The C5–N1 π bond order in 3,4-dimethylenepyrrole from density matrices under an energy cap

3,4-Dimethylenepyrrole, C₆H₇N, is the planar ring NH–CH–C(CH₂)–C(CH₂)–CH, numbered 1 to 5 in that order, with C6 on C3 and C7 on C4. The ring atoms lie on a circle in the yz plane, with z pointing from its centre to N1 and numbers increasing from +z towards +y, and outside bonds are radial (120° angles within substituents). Its bonds, and their symmetric copies, are N1–C2 = 1.35, C2–C3 = 1.44, C3–C4 = 1.51, C3–C6 = 1.36, N–H = 1.01 and C–H = 1.09 Å. Ĥ is the Coulomb Hamiltonian of 8 π electrons (42 more are frozen) in 7 orbitals: π₁² π₂² π₃² π₄² of Hartree–Fock (RHF) in cc-pVDZ, and the 3 virtual π combinations closest to the STO-3G space. Its rounded integrals define a finite-basis problem, not the continuum one. Energies are in mEh, with totals counted from E(RHF) = −285.624 Eh. The Fock levels are π₁ −580 (50% on N1), π₂ −407 (25% each on C3 and C4), π₃ −360, π₄ −199 (29% each on C2 and C5), π₅ 143 (24% each on C6 and C7), π₆ 327 (20% each on C2 and C5) and π₇ 425 (32% each on C3 and C4). Percentages are uncertified weights of orbitals on atoms and, below, of vectors in excitations i → a of the RHF determinant (only the largest are listed).

ψ is the lowest of 254 ¹A₁ states (in C₂v), and A is the C5–N1 π bond order, ½(u†v + v†u) summed over spin, for their atomic p_x orbitals u and v, averaged over its C₂v images. Operators are projected on these states. Atomic orbitals are the valence STO-3G functions, projected on the active orbitals and Löwdin-orthogonalized. Enclose ⟨A⟩ in ψ by semidefinite programs over the 353 elements of the one- and two-electron density matrices, given the electron number N, the spin S and an upper bound U on the energy. Bounds are rounded outwards. Widths are taken from the printed bounds; other table entries, intermediate steps and diagnostics use unrounded values.

The one-electron matrix of A has the rounded eigenvalues −0.354, 0 (×5), 0.354. Filling the unrounded ones from either end with 4 pairs gives A₋ = −0.71 ≤ A ≤ A₊ = 0.71. Shell by shell, RHF gives 2×0.2968 (π₁) + 2×0.0161 (π₂) ≈ 0.626. Every state has ⟨O†O⟩ ≥ 0 for O ~ aa (D), a†a† (Q) and a†a (G), and ⟨O†O + OO†⟩ ≥ 0 for aaa (T1) and a†aa (T2). For O ~ a†a that keep its spin and spatial symmetry, the eigenstate ψ also obeys 9 Brillouin equations ⟨[Ĥ, O]⟩ = 0 (B) and, being the lowest, stability, ⟨[O†, [Ĥ, O]]⟩ ≥ 0 (St). So ⟨A⟩ lies between the extremes of A over all density matrices that pass these tests and have ⟨Ĥ⟩ ≤ U; no gap is needed. With U = −90.17, from full CI, verified dual solutions give these intervals, whose widths are in units of 0.0505, the distance from RHF's 0.6257 to the uncertified true 0.5752:
conditions | largest block | seconds | energy ≥ | ⟨A⟩ | width
D and occupations ≤ 2 | 16 | 0.092 | −2126 | [−0.71, 0.71] | 28
DQ | 16 | 0.15 | −225 | [−0.03, 0.70] | 14
DQG | 25 | 0.27 | −103 | [0.47, 0.64] | 3.4
DQG + B | 25 | 0.28 | −103 | [0.50, 0.62] | 2.4
DQG + T1 + T2 | 172 | 9.0 | −90.57 | [0.560, 0.589] | 0.57
DQG + T1 + T2 + B | 172 | 6.0 | −90.57 | [0.564, 0.584] | 0.40

B removes 29% of the DQG width. It cannot raise the energy bound, since the relaxed set is closed under orbital rotations. T1 and T2 take the distance from that bound to U from 12.83 to 0.4, for which a square-root law predicts a width of 0.17×√(0.4/12.83) ≈ 0.030; it is 0.029. Keeping occupations between 0 and 2, DQG + B gives [0.49, 0.62] without D, [0.42, 0.63] without Q and [−0.03, 0.65] without G.

On states of this N and S, with the squares O†O sorted by O's spin, the DQG certificates read, with rounded multipliers, A − 0.47 ⪰ 0.00390(U − Ĥ) + squares, whose mean in ψ includes 32% from singlet G, 29% from singlet Q and 19% from triplet G; and 0.64 − A ⪰ 0.00229(U − Ĥ) + squares, whose mean in ψ includes 27% from singlet G, 27% from triplet G and 26% from singlet Q. DQG's extreme one-electron density matrices (uncertified) differ most in:
element | of A | at the minimum | in ψ | at the maximum
π₂–π₆ | 0.09 | −0.095 | 0.003 | 0.113
π₅ | −0.148 | 0.334 | 0.183 | 0.139
π₄ | 0 | 1.702 | 1.838 | 1.887
π₂–π₅ | 0.065 | −0.122 | −0.029 | 0.059
The minimum has |⟨[Ĥ, O]⟩| = 110 for the rotation of π₁ into π₆, and a violated doublet T2 condition, led by a†(π₆) a(π₇) a(π₅). The maximum has |⟨[Ĥ, O]⟩| = 120 for the rotation of π₂ into π₆, and a violated doublet T2 condition, led by a†(π₇) a(π₆) a(π₂).

Looser caps give these intervals, beside the extremes over genuine states under the same cap:
cap U | all ¹A₁ states (uncertified) | DQG | DQG + B | DQG + B + St
none | – | [−0.71, 0.71] | [−0.62, 0.67] | [−0.06, 0.67]
0 (RHF) | [0.28, 0.70] | [0.25, 0.71] | [0.33, 0.65] | [0.33, 0.65]
−83.7 (CISD) | [0.51, 0.63] | [0.45, 0.65] | [0.48, 0.62] | [0.48, 0.62]
−90.17 (full CI) | [0.5731, 0.5773] | [0.47, 0.64] | [0.50, 0.62] | [0.50, 0.62]

Under the RHF cap, DQG + B gives a narrower interval than perfect knowledge of which density matrices belong to states would. With no cap, B and St leave 51% of DQG's interval, and B alone 91%. The RHF value, 0.6257, is first excluded by DQG + B, and DQG + T1 + T2 + B proves that correlation in this space lowers ⟨A⟩ by 0.041 to 0.062.